A one-dimensional cluster A₂BC with contact forces

The real line holds two bosons A of mass 2, one particle B of mass 2 and one particle C of mass 1. H = Σpᵢ²/2mᵢ + Σgᵢⱼδ(xᵢ − xⱼ) over six pairs (ħ = 1), where g(AA) = −2, g(AB) = −1, g(AC) = 0 and g(BC) = −2. Is A₂BC stable, and where is the bottom E of its spectrum?

Decimal bounds, including those on the margin of stability, are rounded outwards (lower ones down, upper ones up). Percentages come from the printed bounds.

A pair of reduced mass μ has the cusp exp(−κ|x|), with κ = −μg: κ(AA) = 2 × 1 = 2, κ(AB) = 1 × 1 = 1, κ(AC) = 0 × 2/3 = 0 and κ(BC) = 2 × 2/3 = 4/3. So A₂ is bound at −½ × 2 × 2 = −2, AB is bound at −½ × 1 × 1 = −1/2 and BC is bound at −½ × 4/3 × 2 = −4/3.

Hall–Post: the internal kinetic energy is the sum of the pairs' relative ones with weights (mᵢ + mⱼ)/7, and each weight divides that pair's energy. That gives E ≥ −2/(4/7) − 2 × (1/2)/(4/7) − (4/3)/(3/7) = −301/36 ≥ −8.3612.

Barta: E is at least the least Hψ/ψ of any positive ψ. The product ψ of the six cusps cancels every δ, and decays in each gap at the rate a = Σκ of the pairs spanning it. With vᵢ = −∂ᵢ ln ψ/mᵢ, the six orderings up to reflection have
ordering | a | v | Hψ/ψ = −Σ½mv² | probability
AABC | 3, 2, 4/3 | −3/2, 1/2, 1/3, 4/3 | −9/4 − 1/4 − 1/9 − 8/9 = −7/2 | 3/8
AACB | 3, 2, 10/3 | −3/2, 1/2, −4/3, 5/3 | −9/4 − 1/4 − 8/9 − 25/9 = −37/6 | 3/20
ABAC | 3, 13/3, 4/3 | −3/2, −2/3, 3/2, 4/3 | −9/4 − 4/9 − 9/4 − 8/9 = −35/6 | 9/52
ABCA | 3, 13/3, 3 | −3/2, −2/3, 4/3, 3/2 | −9/4 − 4/9 − 8/9 − 9/4 = −35/6 | 1/13
ACAB | 3, 13/3, 10/3 | −3/2, −4/3, 1/2, 5/3 | −9/4 − 8/9 − 1/4 − 25/9 = −37/6 | 9/130
BAAC | 10/3, 13/3, 4/3 | −5/3, −1/2, 3/2, 4/3 | −25/9 − 1/4 − 9/4 − 8/9 = −37/6 | 81/520
The least value, in AACB, ACAB and BAAC, proves E ≥ −37/6 ≥ −6.1667. The probabilities go as 1/Πa, and averaging gives E ≤ −61/12 ≤ −5.0833.

The v need not be a gradient. Squaring ∂ᵢ + mᵢvᵢ proves E ≥ −max Σ½mv² whenever the separation speeds of two neighbours, before and after their exchange, add up to at least −2g: 4 for AA, 2 for AB, 0 for AC and 4 for BC. The optimum rounds to this, with v reversed and negated in mirror images.
ordering | v | Σ½mv²
AABC | −1.73, 0.27, 0.49, 1.97 | 5.24635
AACB | −1.49, 0.51, −1.02, 1.5 | 5.2504
ABAC | −1.54, −0.45, 1.33, 1.35 | 5.25425
ABCA | −1.43, −0.62, 1.38, 1.36 | 5.2311
ACAB | −1.39, −1.14, 0.39, 1.58 | 5.2304
BAAC | −1.47, −0.56, 1.44, 1.19 | 5.25615
In AABC, for instance, AA has 2 × 2 = 4, AB has 0.22 + 1.78 = 2 with ABAC and BC has 1.48 + 2.52 = 4 with AACB. Hence E ≥ −5.25615.

For an upper bound, let the rate in a gap depend freely on the two groups that it separates: a = 3.1 for A–ABC, 3.2 for B–A₂C, 1.6 for C–A₂B, 2.4 for A₂–BC and 4.3 for AB–AC.
ordering | probability | v | Σ½mv² | contacts Σga
AABC | 0.3159 | −1.55, 0.35, 0.4, 1.6 | 3.965 | −6.2 − 2.4 − 3.2 = −11.8
AACB | 0.1579 | −1.55, 0.35, −0.8, 1.6 | 5.405 | −6.2 − 6.4 = −12.6
ABAC | 0.1763 | −1.55, −0.6, 1.35, 1.6 | 5.865 | −3.1 − 4.3 = −7.4
ABCA | 0.0910 | −1.55, −0.6, 1.2, 1.55 | 5.885 | −3.1 − 8.6 = −11.7
ACAB | 0.0881 | −1.55, −1.2, 0.55, 1.6 | 5.985 | −3.2
BAAC | 0.1708 | −1.6, −0.55, 1.35, 1.6 | 5.965 | −3.2 − 8.6 = −11.8
The unrounded entries give E ≤ −5.1617, and sums of 3, 8 and 24 such functions, with identical particles told apart and then symmetrized, give −5.1744, −5.1923 and −5.1978 (1.3 s).

Against E ≤ −5.1978, relative gaps are 61% for Hall–Post, 19% for Barta and 0.96% for the unrounded v, whose bound is −5.2477 (20 ms). Uncertified, the optimum's multipliers (and the trial state) give probability 0.259 (0.293) to AABC, 0.201 (0.190) to BAAC and 0.191 (0.182) to ABAC, the trial state's three likeliest orderings, while ⟨δ⟩ is 2.22 (2.21) for AA, 1.62 (1.60) for AB, 0.83 (0.89) for AC and 1.40 (1.39) for BC.

The same bound on the fragments gives thresholds of at least −3.7664 for C + A₂B, −10/3 for A₂ + BC, at least −2.0001 for B + A₂C, at least −1.9008 for A + ABC and −1/2 for AB + AC. So A₂BC is stable, by at least 1.4314, or about 28% of |E|.